The fifth electron miniband of a nonpolar ZnO/MgZnO superlattice with ten layers in 10.8 nm

At zero in-plane momentum, an electron's envelope u(z) has H = −(d/dz) p (d/dz) + V, with p = (38.1/m) meV nm² for a relative mass m. These model layers repeat without end:

layer | material | d (nm) | V (meV) | m
1 | Mg0.3Zn0.7O | 0.5 | 420 | 0.3
2 | ZnO | 1.5 | 0 | 0.24
3 | Mg0.3Zn0.7O | 1 | 420 | 0.3
4 | ZnO | 1 | 0 | 0.24
5 | Mg0.3Zn0.7O | 0.5 | 420 | 0.3
6 | ZnO | 1.5 | 0 | 0.24
7 | Mg0.3Zn0.7O | 1.2 | 420 | 0.3
8 | ZnO | 1.2 | 0 | 0.24
9 | Mg0.3Zn0.7O | 1.2 | 420 | 0.3
10 | ZnO | 1.2 | 0 | 0.24

Enclose miniband 5 for all Bloch vectors, in meV.

All bounds are rounded outwards (lower ones down, upper ones up). Widths, gaps and percentages come from the printed bounds.

A free (Neumann) cut lets u jump, so it can only lower the levels. A hard (Dirichlet) one forces u = 0, and can only raise them. Neither leaves any dependence on the Bloch vector. Cutting all ten interfaces leaves boxes with levels V + p(jπ/d)², from j = 0 if free and j = 1 if hard. Here p ≈ 127.00, 158.75, 127.00, 158.75, 127.00, 158.75, 127.00, 158.75, 127.00, 158.75 and pπ²/d² ≈ 5013.8, 696.36, 1253.4, 1566.8, 5013.8, 696.36, 870.44, 1088.1, 870.44, 1088.1. Rounded outwards, the free levels start 0, 0, 0, 0, 0, 420 and the hard ones 697, 697, 1089, 1089, 1291, 1291.

Cutting through the middles of layers 1, 3, 5, 7 and 9 leaves five wells.

between layers | lowest free levels ≥ | lowest hard levels ≤
1 and 3 | 112.9, 550.2 | 301.5, 1220.2
3 and 5 | 157.6, 798.0 | 497.1, 2011.4
5 and 7 | 117.7, 539.9 | 287.5, 1152.0
7 and 9 | 174.0, 600.8 | 299.2, 1186.7
9 and 1 | 142.8, 654.7 | 379.1, 1509.8

Sorted, these put miniband 5 in [174.0, 497.1] and miniband 6 above 539.9, which proves a gap between them.

Each level is certified by a count. A layer's solution with end values u and w gives ⟨H − E⟩ = a(u² + w²) − 2buw, where q = √(|E − V|/p), a = pq cot qd and b = pq/sin qd (hyperbolic if E < V). Adding these forms gives an exact Schur complement, a cyclic matrix in which neighbouring interfaces couple by −b (the last by +b if u is antiperiodic). So the levels below E number Σ ⌊qd/π⌋, over layers with E > V, plus that matrix's negative pivots (Wittrick–Williams).

By Floquet theory the bottom of miniband 5 is the fifth periodic level. At E = 338.3, with p and q unrounded in the later columns:

layer | E − V | q | qd | a | b
1 | −81.7 | 0.8021 | 0.401 | 267.47 | 247.32
2 | 338.3 | 1.4598 | 2.190 | −165.06 | 284.52
3 | −81.7 | 0.8021 | 0.802 | 153.13 | 114.34
4 | 338.3 | 1.4598 | 1.460 | 25.83 | 233.18
5 | −81.7 | 0.8021 | 0.401 | 267.47 | 247.32
6 | 338.3 | 1.4598 | 2.190 | −165.06 | 284.52
7 | −81.7 | 0.8021 | 0.962 | 136.66 | 91.10
8 | 338.3 | 1.4598 | 1.752 | −42.40 | 235.59
9 | −81.7 | 0.8021 | 0.962 | 136.66 | 91.10
10 | 338.3 | 1.4598 | 1.752 | −42.40 | 235.59

From the interface before layer 1, the diagonal is 225.07, 102.41, −11.93, 178.96, 293.30, 102.41, −28.40, 94.26, 94.26, 94.26 and the corner entry −235.59. These rounded entries have pivots 225, −169, 466, 151, −67.0, 1015, −108, 171, −230, 0.81, of the same signs as the exact ones, so the count is 0 + 4 = 4 and the bottom is above 338.3.

The top of miniband 5 is the fifth antiperiodic level. At E = 356.2:

layer | E − V | q | qd | a | b
1 | −63.8 | 0.7088 | 0.354 | 264.55 | 248.76
2 | 356.2 | 1.4979 | 2.247 | −190.76 | 304.86
3 | −63.8 | 0.7088 | 0.709 | 147.59 | 116.96
4 | 356.2 | 1.4979 | 1.498 | 17.36 | 238.43
5 | −63.8 | 0.7088 | 0.354 | 264.55 | 248.76
6 | 356.2 | 1.4979 | 2.247 | −190.76 | 304.86
7 | −63.8 | 0.7088 | 0.851 | 130.20 | 94.07
8 | 356.2 | 1.4979 | 1.798 | −54.85 | 244.04
9 | −63.8 | 0.7088 | 0.851 | 130.20 | 94.07
10 | 356.2 | 1.4979 | 1.798 | −54.85 | 244.04

From the interface before layer 1, the diagonal is 209.70, 73.79, −43.17, 164.95, 281.91, 73.79, −60.56, 75.35, 75.35, 75.35 and the corner entry 244.04. These rounded entries have pivots 210, −221, 377, 129, −160, 461, −262, 109, −471, −0.89, of the same signs as the exact ones, so the count is 0 + 5 = 5 and the top is below 356.2.

Bisecting on the same count gives the levels for each choice of cut:

cut at | bottom ≥ | top ≤ | excess over the last row's width | time
every interface | 0 | 1291 | 7169% | –
every barrier | 174.0 | 497.1 | 1719% | 0.97 s
middle of layer 1 only | 325.1 | 356.2 | 75% | 0.1 s on average
middle of layer 2 only | 334 | 608 | 1443% | –
middle of layer 3 only | 297.7 | 376.0 | 341% | –
middle of layer 4 only | 333 | 609 | 1454% | –
middle of layer 5 only | 305.6 | 403.8 | 453% | –
middle of layer 6 only | 294 | 586 | 1544% | –
middle of layer 7 only | 331.3 | 359.5 | 59% | –
middle of layer 8 only | 297 | 608 | 1651% | –
middle of layer 9 only | 337.2 | 358.2 | 18% | –
middle of layer 10 only | 296 | 607 | 1651% | –
no cut | 338.36 | 356.12 | – | 0.1 s

The free cut in layer 3 loses about 41 at the bottom. Adding γu² just after it and subtracting γu² just before it changes nothing in the uncut crystal, but makes the bound 328.64 at γ = 220, 338.36 at γ = 440 and 329.24 at γ = 870 meV nm. These γ are chosen from the uncut crystal's edge state, as about half, once and twice its p(du/dz)/u ≈ 437 there.

With no cut, the bottom is also at most 338.37 and the top at least 356.11, so the width lies in [17.74, 17.76]. Miniband 4 ends in [294.75, 294.76], so the gap below lies in [43.60, 43.62]. Miniband 6 starts in [608.50, 608.51], so the gap above lies in [252.38, 252.40].